Stretching zero-point energy of acrolein

Consider the 7 bonds of acrolein (SMILES C=CC=O), with the dihedral O–C–C–C near 180°, leaving out all other motion: 1 is C–O (1.209 Å, a = 2.21 Å⁻¹); 2 is C–C (1.478 Å, a = 1.91 Å⁻¹); 3 is C–C (1.340 Å, a = 1.84 Å⁻¹); 4 is C–H (1.124 Å, a = 2 Å⁻¹); 5 is C–H (1.095 Å, a = 1.91 Å⁻¹); 6 is C–H (1.096 Å, a = 1.92 Å⁻¹); 7 is C–H (1.093 Å, a = 1.91 Å⁻¹). With Δrᵢ a bond's extension and aᵢ its Morse parameter, let xᵢ = aᵢΔrᵢ ∈ ℝ, pᵢ = −i∂/∂xᵢ and yᵢ = 1 − exp(−xᵢ). Wilson's kinetic matrix and B3LYP/def2-SVP force constants, rounded and without couplings under 0.4%, give symmetric matrices g and f. In cm⁻¹, H = p·gp + y·fy, with

p·gp = 12p₁² + 10.2p₂² + 9.51p₃² + 72.5p₄² + 66.1(p₅² + p₇²) + 66.8p₆² − 6.7p₁p₂ − 6.5p₁p₄ − 5.2p₂p₃ − 4.4p₂p₄ − 4.5p₂p₅ − 5.3(p₃p₅ + p₃p₇) − 5.1p₃p₆ − 4.7p₆p₇,
y·fy = 70600y₁² + 33600y₂² + 71900y₃² + 28700y₄² + 38300y₅² + 37800y₆² + 38900y₇² + 12000y₁y₂ − 1900y₁y₃ + 6900y₁y₄ + 5500y₂y₃ + 1400y₂y₄ + 360y₂y₅ − 320y₂y₆ + 400y₃y₄ + 730(y₃y₅ + y₃y₇) + 1300y₃y₆.

Bound its lowest eigenvalue E. All claims are about this model, not about experiment.

Bounds, including any figure marked "at least", are rounded outwards (lower ones down, upper ones up); within lower bounds, ε and d·η/2 are rounded up, and the bonds' energies down. The percentages below come from the printed numbers.

Uncoupled, each bond would be a Morse oscillator with energy √(gᵢᵢfᵢᵢ) − gᵢᵢ/4, in all 917.435 + 582.873 + 824.526 + 1424.356 + 1574.585 + 1572.337 + 1586.999 = 8483.111. Since |2gᵢⱼpᵢpⱼ| ≤ ε(gᵢᵢpᵢ² + gⱼⱼpⱼ²) for ε = |gᵢⱼ|/√(gᵢᵢgⱼⱼ), and likewise for f, paying for the cross terms leaves the shares (0.586, 0.265, 0.422, 0.808, 0.807, 0.862, 0.858) of the gᵢᵢ and (0.785, 0.786, 0.898, 0.895, 0.987, 0.982, 0.993) of the fᵢᵢ. So E ≥ 622.51 + 266.5 + 508.03 + 1212.02 + 1406.68 + 1447.59 + 1465.93 = 6929.26, and with one quantum in bond 2 the next level is at least 7458.21.

Completing a square with any vector field F(x) gives p·gp ≥ div F − F·g⁻¹F. Take F = N(y − η) for a matrix N with diagonal d, so that div F = Σdᵢ(1 − yᵢ), and put η = f⁻¹d/2. What remains is a quadratic form, and

E ≥ tr N − d·η/2 whenever f − Nᵀg⁻¹N ⪰ 0.

For N = diag(753.1, 335.4, 534.7, 1355.6, 1454.1, 1489.1, 1498.9) that matrix has the pivots 16900, 19500, 35300, 2070, 3180, 2920, 2.92, and E ≥ 7420.9 − 61.37. The choice N = √(gf) makes the matrix vanish. Its trace is half the sum of the harmonic frequencies 1029.6, 1645.6, 1823.9, 2876.9, 3141.1, 3189.3, 3250.8, which before their rounding is at least 8478.67. It has d = (901.02, 549.37, 811.70, 1437.81, 1589.24, 1587.51, 1602.03) and η = (0.00472, 0.00641, 0.00500, 0.0243, 0.0207, 0.0209, 0.0205), whose unrounded values give d·η/2 ≤ 72.88.

From above, take the product of exp(−bᵢ(1 − mᵢ)xᵢ + bᵢyᵢ), with b = (76.7, 57.39, 86.95, 19.9, 24.07, 23.79, 24.26) and means ⟨y⟩ = m = (0.00481, 0.00692, 0.00508, 0.0243, 0.0207, 0.021, 0.0206). Its energy is 4206.06 (kinetic) + 4205.78 (variances) + 73.57 (m·fm). Ritz's method multiplies it by polynomials in y. Each distance below is to the best opposite bound, 8405.79 or 8406.08, relative to the anharmonic correction 72.88.

method | bound | distance | time
N diagonal | ≥ 7359.53 | 1440% | 40 ms
N on bonds that meet (25 entries) | ≥ 8373.9 | 44% | 50 ms
N full (49 entries) | ≥ 8405.79 | 0.40% | 30 ms
degree 0 (1 function) | ≤ 8485.5 | 109% | 50 ms
degree 2 (36 functions) | ≤ 8410.3 | 6.2% | 50 ms
degree 4 (330 functions) | ≤ 8406.31 | 0.71% | 70 ms
degree 6 (1716 functions) | ≤ 8406.09 | 0.41% | 100 ms
degree 8 (6435 functions) | ≤ 8406.08 | 0.40% | 300 ms

Temple's inequality cannot start, since 7458.21 is 948 below the trial energy. So 8405.79 ≤ E ≤ 8406.08 for acrolein, and the uncoupled value is too high by at least 77.

Forcing some entries of N to zero, and maximizing its trace again, shows what the 5 kinds of pair with the largest |NᵢⱼNⱼᵢ| are worth; the loss is the fall in the lower bound. Couplings are relative to the geometric mean of the diagonal, and the correlation of the y's is the Ritz state's.

pairs | bonds | in g | in f | correlation | loss
(2,3) | C–C, C–C | −0.264 | 0.056 | −0.167 | 140
(1,2) | C–O, C–C | −0.303 | 0.123 | −0.213 | 140
(3,5) | C–C, C–H | −0.106 | 0.007 | −0.055 | 110
(3,7) | C–C, C–H | −0.106 | 0.007 | −0.054 | 100
(3,6) | C–C, C–H | −0.101 | 0.012 | −0.055 | 90

For other masses, recalculate the full N, and the Ritz value at degree 8 with b and m adapted to the new g. A deuteron on bond 4 makes g₄₄ = 39.07 and 8025.03 ≤ E ≤ 8025.33. A deuteron on bond 5 makes g₅₅ = 35.61 and 7985.79 ≤ E ≤ 7986.09. A deuteron on bond 6 makes g₆₆ = 35.99 and 7988.28 ≤ E ≤ 7988.58. A deuteron on bond 7 makes g₇₇ = 35.61 and 7984.17 ≤ E ≤ 7984.46. In this model deuterium therefore prefers bond 7 (C–H), by at least 1.3 cm⁻¹.

Gaps and ratios use the printed bounds unless stated. Intermediate decimals and uncertified values are each rounded from full precision. The final lower bound is that of the full N, kept to eight decimals.